Barta and Temple with polynomials for a quadratic-plus-quartic potential in a disc

(a) A particle in the unit disc, with ψ = 0 on the boundary, has H = −∇² + V with V = 30r² − 2r⁴ (ħ²/2m = 1). E₀ is its lowest energy. Enclose E₀.
(b) As in (a), with V = 30r² − 20r⁴.
(c) As in (a), with V = 30r² − 30r⁴.

Bounds are rounded outwards (lower ones down, upper ones up), the second level without V is rounded down, and energy variances are rounded up. Gaps and percentages come from the rounded numbers as printed.

(a) The ground state has no node, so work among radial states. Here ∇²ψ = ψ″ + ψ′/r, with weight r.

If ψ > 0 inside, Barta's inequality gives E₀ ≥ inf U, where U = Hψ/ψ.

For ψ = (1 − r²)(1 − 3r²/2 + r⁴) = 1 − 5r²/2 + 5r⁴/2 − r⁶, Hψ = 10 − 10r² − 41r⁴ + 80r⁶ − 35r⁸ + 2r¹⁰, and
  (1 − r)(1 + r)(2 − 3r² + 2r⁴)(U − 10) = 30r² − 132r⁴ + 180r⁶ − 70r⁸ + 4r¹⁰ = r²(r² − 1/2)²[(1 − r²)(62 − 4r²) + 47] + 4r²(r² − 13/16)² + 7r²/64 ≥ 0
so E₀ ≥ 10.

Without V the second level of this sector is j² > 30, with j the second zero of the Bessel function of order 0. As
  V = 30r² − 2r⁴ = r²(30 − 2r²) ≥ 0
H's second level is E₁ ≥ 30 = ρ. If E₁ ≥ ρ, then (H − E₀)(H − ρ) ≥ 0, so a state of mean energy η < ρ and variance σ² gives Temple's bounds η − σ²/(ρ − η) ≤ E₀ ≤ η.

For ψ = 1 − 7r²/3 + 2r⁴ − 2r⁶/3, (H − 11)ψ = −5/3 + 71r²/3 − 70r⁴ + 72r⁶ − 24r⁸ + 4r¹⁰/3. Averaging over the normalized measure, ⟨rⁿ⟩ = 2/(n + 2). Then
  ‖ψ‖² = ⟨1 − 14r²/3 + 85r⁴/9 − 32r⁶/3 + 64r⁸/9 − 8r¹⁰/3 + 4r¹²/9⟩ = 1 − 7/3 + 85/27 − 8/3 + 64/45 − 4/9 + 4/63 = 179/945
  (ψ, (H − 11)ψ) = ⟨−5/3 + 248r²/9 − 1157r⁴/9 + 2554r⁶/9 − 3130r⁸/9 + 248r¹⁰ − 892r¹²/9 + 56r¹⁴/3 − 8r¹⁶/9⟩ = −5/3 + 124/9 − 1157/27 + 1277/18 − 626/9 + 124/3 − 892/63 + 7/3 − 8/81 = 65/1134
  ‖(H − 11)ψ‖² = ⟨25/9 − 710r²/9 + 7141r⁴/9 − 10660r⁶/3 + 8388r⁸ − 100984r¹⁰/9 + 77464r¹²/9 − 10928r¹⁴/3 + 768r¹⁶ − 64r¹⁸ + 16r²⁰/9⟩ = 25/9 − 355/9 + 7141/27 − 2665/3 + 8388/5 − 50492/27 + 77464/63 − 1366/3 + 256/3 − 32/5 + 16/99 = 3704/10395
so η = 11 + (65/1134)/(179/945) = 12139/1074 and σ² = (3704/10395)/(179/945) − (325/1074)² < 1.79. Thus E₀ ≥ 12139/1074 − 1.79/(30 − 12139/1074) > 11.206.

So 11.206 ≤ E₀ ≤ 11.303, a gap of 1.5% of the kinetic energy (6.54). Numerically (uncertified) E₀ ≈ 11.2700. On the same scale the lower bounds 10.000 and 11.206 miss it by 19% and 0.98%, and the upper by 0.50%.

(b) For ψ = (1 − r²)(1 − 5r²/4 + r⁴) = 1 − 9r²/4 + 9r⁴/4 − r⁶, Hψ = 9 − 6r² − 103r⁴/2 + 225r⁶/2 − 75r⁸ + 20r¹⁰, and
  (1 − r)(1 + r)(4 − 5r² + 4r⁴)(U − 9) = 57r² − 287r⁴ + 486r⁶ − 300r⁸ + 80r¹⁰ = r²(r² − 1/2)²[80(r² − 11/8)² + 1503/20] + (98/5)r²(r² − 1/7)² ≥ 0
so E₀ ≥ 9.

As
  V = 30r² − 20r⁴ = r²(30 − 20r²) ≥ 0
H's second level is E₁ ≥ 30 = ρ.

For ψ = 1 − 2r² + 3r⁴/2 − r⁶/2, (H − 10)ψ = −2 + 26r² − 77r⁴ + 90r⁶ − 45r⁸ + 10r¹⁰. Averaging over the normalized measure, ⟨rⁿ⟩ = 2/(n + 2). Then
  ‖ψ‖² = ⟨1 − 4r² + 7r⁴ − 7r⁶ + 17r⁸/4 − 3r¹⁰/2 + r¹²/4⟩ = 1 − 2 + 7/3 − 7/4 + 17/20 − 1/4 + 1/28 = 23/105
  (ψ, (H − 10)ψ) = ⟨−2 + 30r² − 132r⁴ + 284r⁶ − 707r⁸/2 + 547r¹⁰/2 − 265r¹²/2 + 75r¹⁴/2 − 5r¹⁶⟩ = −2 + 15 − 44 + 71 − 707/10 + 547/12 − 265/14 + 75/16 − 5/9 = 437/5040
  ‖(H − 10)ψ‖² = ⟨4 − 104r² + 984r⁴ − 4364r⁶ + 10789r⁸ − 16240r¹⁰ + 15550r¹² − 9640r¹⁴ + 3825r¹⁶ − 900r¹⁸ + 100r²⁰⟩ = 4 − 52 + 328 − 1091 + 10789/5 − 8120/3 + 15550/7 − 1205 + 425 − 90 + 100/11 = 754/1155
so η = 10 + (437/5040)/(23/105) = 499/48 and σ² = (754/1155)/(23/105) − (19/48)² < 2.83. Thus E₀ ≥ 499/48 − 2.83/(30 − 499/48) > 10.251.

So 10.251 ≤ E₀ ≤ 10.396, a gap of 2.4% of the kinetic energy (6.16). Numerically (uncertified) E₀ ≈ 10.3354. On the same scale the lower bounds 9.000 and 10.251 miss it by 22% and 1.4%, and the upper by 0.98%.

(c) For ψ = (1 − r²)(1 − 9r²/8 + 7r⁴/8) = 1 − 17r²/8 + 2r⁴ − 7r⁶/8, Hψ = 17/2 − 2r² − 249r⁴/4 + 495r⁶/4 − 345r⁸/4 + 105r¹⁰/4, and
  (1 − r)(1 + r)(8 − 9r² + 7r⁴)(U − 17/2) = 257r²/2 − 634r⁴ + 2099r⁶/2 − 690r⁸ + 210r¹⁰ = r²(r² − 1/2)²[210(r² − 8/7)² + 1678/7] + 3r⁶ ≥ 0
so E₀ ≥ 17/2 = 8.5.

As
  V = 30r² − 30r⁴ = 30r²(1 − r²) ≥ 0
H's second level is E₁ ≥ 30 = ρ.

For ψ = 1 − 2r² + 3r⁴/2 − r⁶/2, (H − 10)ψ = −2 + 26r² − 87r⁴ + 110r⁶ − 60r⁸ + 15r¹⁰. Averaging over the normalized measure, ⟨rⁿ⟩ = 2/(n + 2). Then
  ‖ψ‖² = ⟨1 − 4r² + 7r⁴ − 7r⁶ + 17r⁸/4 − 3r¹⁰/2 + r¹²/4⟩ = 1 − 2 + 7/3 − 7/4 + 17/20 − 1/4 + 1/28 = 23/105
  (ψ, (H − 10)ψ) = ⟨−2 + 30r² − 142r⁴ + 324r⁶ − 847r⁸/2 + 687r¹⁰/2 − 175r¹² + 105r¹⁴/2 − 15r¹⁶/2⟩ = −2 + 15 − 142/3 + 81 − 847/10 + 229/4 − 25 + 105/16 − 5/6 = −13/240
  ‖(H − 10)ψ‖² = ⟨4 − 104r² + 1024r⁴ − 4964r⁶ + 13529r⁸ − 22320r¹⁰ + 23320r¹² − 15810r¹⁴ + 6900r¹⁶ − 1800r¹⁸ + 225r²⁰⟩ = 4 − 52 + 1024/3 − 1241 + 13529/5 − 3720 + 23320/7 − 7905/4 + 2300/3 − 180 + 225/11 = 667/1540
so η = 10 + (−13/240)/(23/105) = 3589/368 and σ² = (667/1540)/(23/105) − (91/368)² < 1.92. Thus E₀ ≥ 3589/368 − 1.92/(30 − 3589/368) > 9.657.

So 9.657 ≤ E₀ ≤ 9.753, a gap of 1.6% of the kinetic energy (5.99). Numerically (uncertified) E₀ ≈ 9.7363. On the same scale the lower bounds 8.500 and 9.657 miss it by 21% and 1.3%, and the upper by 0.28%.